A sum of squares for a compass model on an infinite decorated chain of four sites per cell

Each site has a spin ½ with Pauli matrices X, Y, Z, and a string is a product of these. H is the sum of h over all shifts of the site numbers by multiples of 4. Enclose the ground-state energy per cell, e₀, for
  (a) h = 2Y₁Y₂ − 3X₁X₃ − 3Y₃Y₄ + 2Z₃Z₆ − 3X₄X₈
  (b) h = Z₁Z₂ + Y₁Y₃ + Z₃Z₄ + X₃X₆ + X₄X₈

Bounds are rounded outwards (lower ones down, upper ones up). Unless stated otherwise, percentages come from the rounded numbers as printed.

(a) Giving each term its own lowest eigenvalue, e₀ ≥ −13. The aim is to write the energy as a constant plus squares A†A, whose means cannot be negative. H is unchanged by shifts. Average the ground state over them, and write ≃ between operators that then have equal means. In A†A, two strings with real coefficients leave a cross term only if they commute, and a relative factor i reverses that. Take
  A₁ = 5 − 5X₄X₈ − 2Y₇Y₈ + iX₁Z₃Y₄ + iX₃Y₄Z₆
    A₁†A₁ = 56 − 50X₄X₈ − 20Y₇Y₈ + 10X₁Z₃Z₄X₈ + 10X₃Z₄Z₆X₈ ≃ 56 − 50X₄X₈ − 20Y₃Y₄ + 10X₁Z₃Z₄X₈ + 10X₃Z₄Z₆X₈
  A₂ = 8 − 5X₁X₃ − 5Y₃Y₄ + 5Z₃Z₆ − 2iZ₃Y₅X₆ − 2iY₃Z₄X₈
    A₂†A₂ = 147 − 80X₁X₃ − 80Y₃Y₄ + 80Z₃Z₆ + 20X₁Y₃Y₅X₆ − 20X₁Z₃Z₄X₈ − 20X₃Y₄Y₅X₆ − 20X₄X₈ + 20Y₅Y₆ − 20X₃Z₄Z₆X₈ ≃ 147 − 80X₁X₃ − 80Y₃Y₄ + 80Z₃Z₆ + 20X₁Y₃Y₅X₆ − 20X₁Z₃Z₄X₈ − 20X₃Y₄Y₅X₆ − 20X₄X₈ + 20Y₁Y₂ − 20X₃Z₄Z₆X₈
  A₃ = 3 + 4Y₅Y₆ + iX₁Y₃Z₆ − iX₃Y₄Z₆ + 2iZ₅Y₆X₇
    A₃†A₃ = 31 + 24Y₅Y₆ − 8X₁Y₃Y₅X₆ + 8X₃Y₄Y₅X₆ − 16X₅X₇ ≃ 31 + 24Y₁Y₂ − 8X₁Y₃Y₅X₆ + 8X₃Y₄Y₅X₆ − 16X₁X₃
Let W = 4A₁†A₁ + 2A₂†A₂ + 5A₃†A₃, and compare it with the energy term by term:
operator | coefficient in W | in 80h
Y₁Y₂ | 2·20 + 5·24 = 160 | 160
X₁X₃ | 2·(−80) + 5·(−16) = −240 | −240
Y₃Y₄ | 4·(−20) + 2·(−80) = −240 | −240
Z₃Z₆ | 2·80 = 160 | 160
X₄X₈ | 4·(−50) + 2·(−20) = −240 | −240
X₁Z₃Z₄X₈ | 4·10 + 2·(−20) = 0 | 0
X₃Z₄Z₆X₈ | 4·10 + 2·(−20) = 0 | 0
X₁Y₃Y₅X₆ | 2·20 + 5·(−8) = 0 | 0
X₃Y₄Y₅X₆ | 2·(−20) + 5·8 = 0 | 0
1 | 4·56 + 2·147 + 5·31 = 673 | 0
So 80h ≃ W − 673. As ⟨W⟩ ≥ 0, e₀ ≥ −8.4125.

For an upper bound, take these blocks side by side (unnormalized, with Z = 1 on ↑), repeated every four sites:
  4|↑↑⟩ + |↑↓⟩ − 4|↓↑⟩ + |↓↓⟩ on sites 1 and 2, with ⟨X₁⟩ = −15/17, ⟨Z₂⟩ = 15/17, ⟨Y₁Y₂⟩ = −8/17
  4|↑↑⟩ + 2|↑↓⟩ − 5|↓↑⟩ − 6|↓↓⟩ on sites 3 and 4, with ⟨X₃⟩ = −64/81, ⟨Z₃⟩ = −41/81, ⟨X₄⟩ = 76/81, ⟨Y₃Y₄⟩ = 28/81
A term's mean is the product of its parts' means in the blocks. This gives ⟨h⟩ = 2·(−8/17) − 3·(−15/17)·(−64/81) − 3·(28/81) + 2·(−41/81)·(15/17) − 3·(76/81)·(76/81) ≤ −7.6040.

Hence −8.4125 ≤ e₀ ≤ −7.6040, a gap of 11% of the trial energy's depth below the spectrum's mean (at 0). A ring of 12 sites gives −7.999 (uncertified). Of the unrounded lower bound's slack in that ring, in shares rounded to add up, the squares in turn hold 21%, 24%, 55%.

(b) Term by term, e₀ ≥ −5. Average as before. Take
  A₁ = 8 + 3Y₁Y₃ + 3Z₃Z₄ + 9X₃X₆ − 5iX₃Z₅Y₆
    A₁†A₁ = 188 + 48Y₁Y₃ + 48Z₃Z₄ + 144X₃X₆ − 30Y₁Z₃Z₅Y₆ + 30Y₃Z₄Z₅Y₆ + 90Z₅Z₆ ≃ 188 + 48Y₁Y₃ + 48Z₃Z₄ + 144X₃X₆ − 30Y₁Z₃Z₅Y₆ + 30Y₃Z₄Z₅Y₆ + 90Z₁Z₂
  A₂ = 10 + 3Z₃Z₄ + 9X₄X₈ + 3Z₇Z₈
    A₂² = 199 + 60Z₃Z₄ + 180X₄X₈ + 60Z₇Z₈ + 18Z₃Z₄Z₇Z₈ ≃ 199 + 120Z₃Z₄ + 180X₄X₈ + 18Z₃Z₄Z₇Z₈
  A₃ = 3 + 5Z₅Z₆ − iY₁Z₃X₆ + iY₃Z₄X₆ − 3iX₅Z₆Y₇
    A₃†A₃ = 45 + 30Z₅Z₆ + 10Y₁Z₃Z₅Y₆ − 10Y₃Z₄Z₅Y₆ + 30Y₅Y₇ ≃ 45 + 30Z₁Z₂ + 10Y₁Z₃Z₅Y₆ − 10Y₃Z₄Z₅Y₆ + 30Y₁Y₃
  A₄ = 1 + 3Z₃Z₄ − Z₇Z₈ − 2iY₁X₃Z₄ + 2iY₃Z₄X₆
    A₄†A₄ = 19 + 6Z₃Z₄ − 2Z₇Z₈ − 6Z₃Z₄Z₇Z₈ + 12Y₁Y₃ + 12X₃X₆ ≃ 19 + 4Z₃Z₄ − 6Z₃Z₄Z₇Z₈ + 12Y₁Y₃ + 12X₃X₆
Let W = A₁†A₁ + A₂² + 3A₃†A₃ + 3A₄†A₄:
operator | in W | in 180h
Z₁Z₂ | 90 + 3·30 = 180 | 180
Y₁Y₃ | 48 + 3·30 + 3·12 = 174 | 180
Z₃Z₄ | 48 + 120 + 3·4 = 180 | 180
X₃X₆ | 144 + 3·12 = 180 | 180
X₄X₈ | 180 | 180
Y₁Z₃Z₅Y₆ | −30 + 3·10 = 0 | 0
Y₃Z₄Z₅Y₆ | 30 + 3·(−10) = 0 | 0
Z₃Z₄Z₇Z₈ | 18 + 3·(−6) = 0 | 0
1 | 188 + 199 + 3·45 + 3·19 = 579 | 0
So 180h ≃ W − 579 + 6Y₁Y₃. As ⟨W⟩ ≥ 0 and no string's mean exceeds 1 in size, e₀ ≥ (−579 − 6)/180 = −13/4 = −3.25.

For an upper bound, take these blocks side by side, repeated every eight sites:
  |↑↑⟩ − 2|↑↓⟩ − 2i|↓↑⟩ + i|↓↓⟩ on sites 1 and 2, with ⟨Y₁⟩ = ⟨X₂⟩ = −4/5, ⟨Z₁Z₂⟩ = −3/5
  3|↑↑⟩ − 4|↑↓⟩ + (3 + 3i)|↓↑⟩ + (−2 − 2i)|↓↓⟩ on sites 3 and 4, with ⟨X₃⟩ = ⟨Y₃⟩ = 2/3, ⟨X₄⟩ = −16/17, ⟨Z₃Z₄⟩ = −1/3
  |↑↑⟩ − 2|↑↓⟩ + 2i|↓↑⟩ − i|↓↓⟩ on sites 5 and 6, with ⟨Y₅⟩ = 4/5, ⟨X₆⟩ = −4/5, ⟨Z₅Z₆⟩ = −3/5
  3|↑↑⟩ + 4|↑↓⟩ + (3 − 3i)|↓↑⟩ + (2 − 2i)|↓↓⟩ on sites 7 and 8, with ⟨X₇⟩ = 2/3, ⟨Y₇⟩ = −2/3, ⟨X₈⟩ = 16/17, ⟨Z₇Z₈⟩ = −1/3
The terms of h and of its shift by 4 give e₀ ≤ [−3/5 + (−4/5)·(2/3) − 1/3 + (2/3)·(−4/5) + (−16/17)·(16/17) − 3/5 + (4/5)·(−2/3) − 1/3 + (2/3)·(−4/5) + (16/17)·(−16/17)]/2 = −834/289 ≤ −2.8858.

Hence −3.25 ≤ e₀ ≤ −2.8858, a gap of 13% of the trial energy's depth below the spectrum's mean (at 0). A ring of 12 sites, which the trial state does not fit, gives −2.703.